Orientation of FBeBr in 500 kV/cm and 150 GW/cm²

Treat FBeBr as a rigid linear rotor with B = 2.733 GHz. A static field of 500 kV/cm acts on its dipole of 0.33 D, and a nonresonant laser of 150 GW/cm², polarized along that field, acts on its polarizability anisotropy of 1.8 Å³ (B3LYP/def2-TZVPPD). The coupling is 0.5034 GHz per D·kV/cm and 0.3163 GHz per Å³·GW/cm². In units of B, rounded, with constants dropped and nuclear spin ignored,

H = J² − 30.4 cos θ − 31.2 cos²θ,

where θ is the angle between axis and field. The angular momentum J has projection M = 1 on the field. Bound the lowest energy E in this sector, and its ⟨cos θ⟩. All claims are about this model, not about experiment.

Bounds, including derived ones and the tabulated min U and max U, are rounded outwards (lower ones down, upper ones up). Slacks come from the printed numbers.

Put c = cos θ and write the state's θ dependence as (1 − c²)^(1/2)f(c). Then H takes f to −(1 − c²)f″ + 4cf′ + (2 − 30.4c − 31.2c²)f. Dropping the derivatives gives E ≥ −59.60, from c = 1. The field-free state f = 1 has ⟨c⟩ = 0 and ⟨c²⟩ = 0.2, so E ≤ −4.24.

For f = exp(∫W dc) the local energy is

U = 2 − 30.4c − 31.2c² + 4cW − (1 − c²)(W′ + W²),

and Barta's inequalities put E between its least and greatest values on [−1, 1]. The least is concave in W, so finding a good polynomial W is a convex problem.

W = 5.93 gives U = −33.1649 − 6.68c + 3.9649c², with minimum −35.9785 at c = 0.84.

W = 6.0795 − 0.1629c gives U ≈ −34.79742 − 4.101299c + 4.919284c² − 1.980701c³ + 0.026536c⁴, with minima −35.93370 at c = 0.77 and −35.93360 at c = 1.

W = 6.15599 − 0.32721c + 0.0894c² gives U ≈ −35.5690029 − 1.926237c + 3.8524055c² − 3.4336978c³ + 1.199765c⁴ − 0.0585051c⁵ + 0.0079924c⁶, with minima −35.928419 at c = 0.64 and −35.928470 at c = 0.91.

In the table, Ritz's upper bound uses a polynomial f of one degree more than W. Degree 25 gives E ≤ −35.92796483, which is 31.7 below the field-free state's energy. Slack is the distance from min U up to that bound, relative to 31.7. The moments are those of the dual optimum, an uncertified distribution on the lowest points of U.

degree of W | min U | slack | max U | Ritz | ⟨c⟩ | ⟨c²⟩ | time
0 | −35.979 | 0.16% | −22 | −19 | 0.845 | 0.715 | 40 ms
1 | −35.9338 | 0.018% | −23 | −28.6 | 0.840 | 0.718 | 60 ms
2 | −35.92847 | 0.0016% | −25 | −33.1 | 0.840 | 0.718 | 80 ms
3 | −35.928044 | 0.00025% | −26.2 | −35.07 | 0.840 | 0.718 | 100 ms
5 | −35.9279672 | 7.5×10⁻⁶% | −28.3 | −35.890 | 0.840 | 0.718 | 200 ms

The state of degree 25 has ⟨c⟩ = 0.840 and ⟨c²⟩ = 0.718. Altogether −35.9279672 ≤ E ≤ −35.92796483, or about −98.19 GHz for FBeBr. Barta's lower bound is closer than Ritz's upper one in every row. The constant W = 30.4/4 would make U flat, and the bound exact, if the cos²θ coupling were W² ≈ 57.8 in place of 31.2.

E is concave in the coupling x = 30.4 of cos θ, with slope −⟨cos θ⟩. Lower bounds on either side (each from its own W), with the Ritz bound at x (rounded up), therefore enclose the slope. W of degree 0 gives E ≥ −33.45 at x = 27.4 and E ≥ −38.52 at 33.4, so (−33.45 + 35.92)/3 ≤ ⟨cos θ⟩ ≤ (−35.92 + 38.52)/3, or 0.823 ≤ ⟨cos θ⟩ ≤ 0.867. W of degree 1 gives E ≥ −33.418 at x = 27.4 and E ≥ −38.461 at 33.4, so (−33.418 + 35.927)/3 ≤ ⟨cos θ⟩ ≤ (−35.927 + 38.461)/3, or 0.8363 ≤ ⟨cos θ⟩ ≤ 0.8447. W of degree 5 gives E ≥ −35.843981 at x = 30.3 and E ≥ −36.011966 at 30.5, so (−35.843981 + 35.927964)/0.1 ≤ ⟨cos θ⟩ ≤ (−35.927964 + 36.011966)/0.1, or 0.83983 ≤ ⟨cos θ⟩ ≤ 0.84002. The mean dipole of FBeBr along the field is between 0.277143 and 0.277207 D.

Gaps and ratios use the printed bounds unless stated. Intermediate decimals and uncertified values are each rounded from full precision. The final lower bound is the table's at degree 5.